Weighted clusters for the spin-1 bilinear-biquadratic model on a 1/8-depleted body-centred cubic lattice, J = (1, 0.2), b = 0.5

Spins 1 sit on an infinite body-centred cubic lattice with 1/8 of its sites removed. Its 3D cell has seven sites (A1, A2, B, C1 to C4), and C1(−1,0,0) is C1 shifted by (−1,0,0) cells. Each cell's 24 bonds form two symmetry classes:
class 1, J₁ = 1: A1–C1, A1–C1(−1,0,0), A1–C2(0,0,−1), A1–C2(1,0,−1), A1–C3, A1–C3(−1,0,0), A1–C4(0,0,−1), A1–C4(−1,0,−1), A2–C1, A2–C1(−1,0,0), A2–C2, A2–C2(1,0,0), A2–C3(0,−1,0), A2–C3(−1,−1,0), A2–C4(0,−1,0), A2–C4(−1,−1,0) (making a connected net)
class 2, J₂ = 0.2: B–C1, B–C1(−1,0,0), B–C2, B–C2(1,0,0), B–C3, B–C3(−1,0,0), B–C4, B–C4(−1,0,0) (making one-dimensional strands)
H = Σ J [Sᵢ·Sⱼ + b (Sᵢ·Sⱼ)²] counts each bond once, with b = 0.5 and ħ = 1. Bound the ground-state energy per site, e.

Bounds are rounded outwards (lower ones down, upper ones up). Unless stated otherwise, gaps and percentages come from the printed numbers.

Let c₁, c₂ be the means of ⟨S·S⟩ over each class and q₁, q₂ those of ⟨(S·S)²⟩ over each class. Then e = (16/7)c₁ + (8/35)c₂ + (8/7)q₁ + (4/35)q₂. One bond has S·S = −2, −1, 1 at total spin 0, 1, 2, with levels 0, −0.5, 1.5 in class 1; 0, −0.1, 0.3 in class 2. Term by term, e ≥ −(16/7) × 0.5 − (8/7) × 0.1 > −1.2572.

Any state bounds e from above. These repeat a unit along the given cell vectors, perhaps with commuting or disjoint gates on top, so that interval arithmetic can evaluate them on the infinite lattice.
optimized unit | repeated by | e ≤
seven unentangled spins | (1,0,0) (0,1,0) (0,0,1) | 10⁻⁶
two 10-site and one 8-site cluster | (2,1,0) (2,0,1) (0,1,1) | −0.0666
two 10-site and one 1-site cluster joined by six 3-site gates | (3,0,0) (0,1,0) (0,0,1) | −0.1062

For Anderson's cluster bound, spread one cell's total couplings, 16 for c₁, 1.6 for c₂, 8 for q₁ and 0.8 for q₂, over the matching terms in a cluster, to make an operator W. Averaged over its symmetry copies, ⟨W⟩ = 7e in the ground state, so e ≥ λ/7 for its lowest eigenvalue λ. The weights can be tuned, and other terms added with weights that cancel over equivalent places, since neither changes that average. These are six of 44 clusters tried with tuned weights, each the best trade-off of bound and simplicity in its size range, except V, picked as a weaker contrast:
I, a square: A1, C1, B, C3
II, C1 with four of its six neighbours: C1, A1, A1(1,0,0), A2, B
III, C1 with its six neighbours: C1, B, B(1,0,0), A1, A2, A1(1,0,0), A2(1,0,0)
IV, C1 with its six neighbours and one further site: C1, A1, A1(1,0,0), A2, A2(1,0,0), B, B(1,0,0), C2(1,0,0)
V, a square with three of its 16 neighbours and one further site: A1, C1, B, C3, A1(1,0,0), C1(−1,0,0), C3(−1,0,0), A1(−1,0,0)
VI, a class-2 bond with eight of its twelve neighbours: B, C1, B(1,0,0), C1(−1,0,0), A1, A2, C3, C2(1,0,0), A1(1,0,0), A2(1,0,0)

The table has certified lower bounds on e, with the number of free weights in brackets. The gap is from a row's best bound to the best trial state's energy, relative to 1.7824, that state's depth below the infinite-temperature energy 176/105.
cluster | sites | bonds by class | equal weights | tuned weights | added pair terms | added four-site terms | gap | seconds
I | 4 | 2+2 | −0.9956 | none free | none free | none free | 50% | <0.1
II | 5 | 3+1 | −0.4744 | −0.4744 (4) | −0.4744 (6) | −0.4744 (7) | 21% | <0.1
III | 7 | 4+2 | −0.3391 | none free | none free | none free | 13% | <0.1
IV | 8 | 6+4 | −0.3974 | −0.3296 (6) | −0.3230 (12) | −0.3212 (44) | 12% | 3
V | 8 | 8+4 | −0.4939 | −0.3774 (2) | none free | none free | 15% | 0.6
VI | 10 | 10+7 | −0.4148 | −0.3100 (16) | −0.3042 (24) | not run | 11% | 37
On VI, tuned weights close 34% of the gap from −0.4148 and added pair terms 1.9%. The 7 sites of III beat the 8 of V by 0.0383.

Number the sites of IV from 1 to 8. Each row's terms share its weight evenly.
for | terms | equal weight | mean in a ground state of that W | tuned weight
c₁ | 1–2, 1–3 | 16/3 | −1.145 | 7.26
c₁ | 1–4, 1–5 | 16/3 | −1.101 | 7.53
c₁ | 4–8, 5–8 | 16/3 | −1.346 | 1.21
c₂ | 1–6, 1–7 | 0.8 | −0.788 | 1.59
c₂ | 6–8, 7–8 | 0.8 | −0.816 | 0.01
q₁ | 1–2, 1–3 | 8/3 | 1.971 | 3.54
q₁ | 1–4, 1–5 | 8/3 | 1.943 | 3.63
q₁ | 4–8, 5–8 | 8/3 | 2.165 | 0.83
q₂ | 1–6, 1–7 | 0.4 | 1.808 | 0.75
q₂ | 6–8, 7–8 | 0.4 | 1.815 | 0.05
Equal weights let c₁ be −1.346 on 4–8 but −1.101 on the equivalent 1–4. Tuning gives these two terms the weights 0.61 and 3.8, and both means become −1.171 in a mixture of the tuned W's lowest states. For total Sᶻ = 2, 3, 4, 5, 6, W's lowest levels are −2.3073, −2.3073, −2.3073, −2.3024, −0.7254, and no other sector goes below the least of them. With these rounded weights, interval Cholesky factorization proves W ≥ −2.3073, so e ≥ −0.3297. The table's −0.3296 comes from a separate certificate, with the weights tuned to seven decimals.

That optimum still tells apart operators that the lattice makes equivalent. Added terms equalize the sets (a), (b) and (c) in turn, each the best of up to four tried, using three of the six further free weights.
set | added terms | mean just before its turn | weight
(a) | S·S on 2–6, 3–7 | 0.960 | 0.29
(a) | S·S on 4–6, 5–7 | 0.910 | −0.29
(b) | (S·S)² on 2–3 | 1.033 | −0.89
(b) | (S·S)² on 4–5 | 1.065 | 0.89
(c) | S·S on 2–7, 3–6 | 0.943 | 0.29
(c) | S·S on 4–7, 5–6 | 0.909 | −0.29
The ten earlier weights are now 6.12, 7.93, 1.95, 1.64, −0.04, 2.79, 3.95, 1.26, 0.7, 0.1. With this rounding, W ≥ −2.2613, so e ≥ −0.3231, a gain of 0.0066. With unrounded weights, the three steps bring 56%, 35% and 9% of the gain. The table's −0.3230 comes from a separate certificate, with all twelve free weights tuned to seven decimals.

The best lower bound is the table's entry for VI with added pair terms, whose certificate isn't printed. So −0.3042 ≤ e ≤ −0.1062, which is 0.1062 to 0.3042 below the unentangled state's 0.
uncertified mean | optimum of cluster VI | best trial state | difference × coefficient in e
c₁ | −1.1591 | −1.0541 | 0.2400
c₂ | −0.8938 | −0.9867 | −0.0212
q₁ | 2.0430 | 2.0143 | −0.0328
q₂ | 1.8799 | 1.9831 | 0.0118
The last column adds up to 0.1978, which differs from cluster VI's gap of 0.1980 owing to rounding.

Retuning cluster IV, without added terms, at other values of b gives these bounds, beside its uncertified means:
b | e ≥ | c₁ | c₂ | q₁ | q₂
−0.1 | −3.6016 | −1.24 | −0.87 | 2.30 | 1.88
0.1 | −2.4763 | −1.24 | −0.88 | 2.25 | 1.88
0.3 | −1.3802 | −1.22 | −0.88 | 2.17 | 1.88
0.7 | 0.5005 | −0.76 | −0.34 | 1.30 | 1.46
0.9 | 1.1220 | −0.66 | −0.26 | 1.17 | 1.39
1.3 | 2.2395 | −0.55 | −0.0004 | 1.07 | 1.11
Used as a trial state at another b, the original ground state has energy e + ((16/7)q₁ + (8/35)q₂)(b − 0.5), which can't be below that row's bound. Since e ≤ −0.1062, b = 0.9 gives (16/7)q₁ + (8/35)q₂ ≥ (1.1220 + 0.1062)/0.4 ≥ 3.070 and b = −0.1 gives (16/7)q₁ + (8/35)q₂ ≤ (−3.6016 + 0.1062)/(−0.6) ≤ 5.826.